Three quarks of masses 3, 15 and 15 with a Coulomb strength of 0.4

In the 3D continuum (ħ = 1), with no exchange symmetry imposed, H = p₁²/6 + p₂²/30 + p₃²/30 + Σ (rᵢⱼ − 0.4/rᵢⱼ). Bound the lowest energy E at zero total momentum.

Final and intermediate bounds are rounded outwards (lower ones down, upper ones up), with their coefficients rounded in the safe direction. Gaps come from the printed numbers.

1. Sharing the kinetic energy. Each of these momenta is conjugate to its pair's separation, and is squared using p₁ + p₂ + p₃ = 0:
k₁₂ = 0.8p₁ − p₂/5, k₁₂² = 0.8p₁² + p₂²/5 − 0.16p₃²
k₁₃ = 0.8p₁ − p₃/5, k₁₃² = 0.8p₁² − 0.16p₂² + p₃²/5
k₂₃ = p₂/2 − p₃/2, k₂₃² = −p₁²/4 + p₂²/2 + p₃²/2
The kinetic energy is at least 55k₁₂²/486 + 55k₁₃²/486 + 14k₂₃²/243, term by term:
p₁²: 0.8·(55/486) + 0.8·(55/486) − (1/4)(14/243) = 1/6
p₂²: 0.2·(55/486) − 0.16·(55/486) + (1/2)(14/243) = 1/30
p₃²: −0.16·(55/486) + 0.2·(55/486) + (1/2)(14/243) = 1/30

2. The pairs. H is at least the sum of three pair Hamiltonians, each its ak² plus its potential. If φu > 0 and Q = r(h − ε)(φu)/φ ≥ 0, then h ≥ ε, by Barta's inequality. The polynomial u is the series solution of Q = 0, cut off and rounded down.
As 55/486 ≥ 1/8.84, pairs 12 and 13 are each at least h/8.84, with h = −∇² − 3.536/r + 8.84r.
ε = 2.18, φ = exp(−4.1r): Q = −ru″ − (2 − 8.2r)u′ + (4.664 − 18.99r + 8.84r²)u.
Then u = 1 + 2.33r + 1.83r² gives Q ≥ 0.004 + 0.00312r + 3.140r² − 14.16r³ + 16.17r⁴ ≥ 0, as 14.16² ≤ 4·3.140·16.17.
As 14/243 ≥ 1/17.4, pair 23 is at least h/17.4, with h = −∇² − 6.96/r + 17.4r.
ε = −5.76, φ = exp(−6.2r): Q = −ru″ − (2 − 12.4r)u′ + (5.44 − 32.68r + 17.4r²)u.
Then u = 1 + 2.72r + 2.64r² gives Q ≥ 0.0048r + 8.344r² − 38.95r³ + 45.93r⁴ ≥ 0, as 38.95² ≤ 4·8.344·45.93.
So E ≥ 2.18/8.84 + 2.18/8.84 − 5.76/17.4 ≥ 0.162.

3. A Gaussian. Take ψ = exp(−(r₁₂² + r₁₃² + 4r₂₃²)/2), and read its coefficients as conductances, with Laplacian
L = [2, −1, −1; −1, 5, −4; −1, −4, 5].
With node 3 grounded, its inverse is [5, 1; 1, 2]/9.
The resistances Rᵢⱼ are 5 (12), 5 (13) and 2 (23), over 9. Each component of rᵢⱼ has the variance Rᵢⱼ/2, so ⟨r⟩ = 2√(R/π) and ⟨1/r⟩ = 2/√(πR), while ⟨pᵢ²⟩ = 3Lᵢᵢ/2. The kinetic energy is (3/4)(2/3 + 5/15 + 5/15) = 1, Σ⟨1/r⟩ = 2√(9/π)·(1/√5 + 1/√5 + 1/√2) ≥ 5.4214, and Σ⟨r⟩ = 2(√5 + √5 + √2)/√(9π) ≤ 2.2141.

4. The upper bound. Stretching that state by t gives ⟨H⟩ ≤ 1/t² + 2.2141t − 2.1685/t. At t = 0.65, E ≤ 0.470.

Result: 0.162 ≤ E ≤ 0.470. The gap is 13.0% of the trial state's kinetic energy, 1/0.65² ≈ 2.37. Exact pair levels, which guided each ε, would give 0.239, and a basis of Gaussians gives 0.296 (both uncertified).

Second case. With no exchange symmetry imposed, H = p₁²/6 + p₂²/30 + p₃²/30 + Σ (rᵢⱼ − 1/rᵢⱼ).

1. Sharing the kinetic energy.
k₁₂ = 5p₁/6 − p₂/6, k₁₂² = 5p₁²/6 + p₂²/6 − 5p₃²/36
k₁₃ = 5p₁/6 − p₃/6, k₁₃² = 5p₁²/6 − 5p₂²/36 + p₃²/6
k₂₃ = p₂/2 − p₃/2, k₂₃² = −p₁²/4 + p₂²/2 + p₃²/2
The kinetic energy is at least 6k₁₂²/55 + 6k₁₃²/55 + 2k₂₃²/33, term by term:
p₁²: (5/6)(6/55) + (5/6)(6/55) − (1/4)(2/33) = 1/6
p₂²: (1/6)(6/55) − (5/36)(6/55) + (1/2)(2/33) = 1/30
p₃²: −(5/36)(6/55) + (1/6)(6/55) + (1/2)(2/33) = 1/30

2. The pairs.
As 6/55 ≥ 1/9.17, pairs 12 and 13 are each at least h/9.17, with h = −∇² − 9.17/r + 9.17r.
ε = −18.42, φ = exp(−5.6r): Q = −ru″ − (2 − 11.2r)u′ + (2.03 − 12.94r + 9.17r²)u.
Then u = 1 + 1.01r gives Q ≥ 0.01 + 0.4223r − 3.900r² + 9.261r³ ≥ 0, as 3.900² ≤ 4·0.4223·9.261.
As 2/33 ≥ 1/16.5, pair 23 is at least h/16.5, with h = −∇² − 16.5/r + 16.5r.
ε = −65.28, φ = exp(−9.3r): Q = −ru″ − (2 − 18.6r)u′ + (2.1 − 21.21r + 16.5r²)u.
Then u = 1 + 1.05r gives Q ≥ 0.525r − 5.771r² + 17.32r³ ≥ 0, as 5.771² ≤ 4·0.525·17.32.
So E ≥ −18.42/9.17 − 18.42/9.17 − 65.28/16.5 ≥ −7.974.

3. A Gaussian. Take ψ = exp(−(r₁₂² + r₁₃² + 5r₂₃²)/2), and read its coefficients as conductances, with Laplacian
L = [2, −1, −1; −1, 6, −5; −1, −5, 6].
With node 3 grounded, its inverse is [6, 1; 1, 2]/11.
The resistances Rᵢⱼ are 6 (12), 6 (13) and 2 (23), over 11. The kinetic energy is (3/4)(2/3 + 6/15 + 6/15) = 1.1, Σ⟨1/r⟩ = 2√(11/π)·(1/√6 + 1/√6 + 1/√2) ≥ 5.7019, and Σ⟨r⟩ = 2(√6 + √6 + √2)/√(11π) ≤ 2.1479.

4. The upper bound. Stretching that state by t gives ⟨H⟩ ≤ 1.1/t² + 2.1479t − 5.7019/t. At t = 0.37, E ≤ −6.580.

Result: −7.974 ≤ E ≤ −6.580. The gap is 17.3% of the trial state's kinetic energy, 1.1/0.37² ≈ 8.04. Exact pair levels would give −7.902, and a basis of Gaussians gives −7.612 (both uncertified).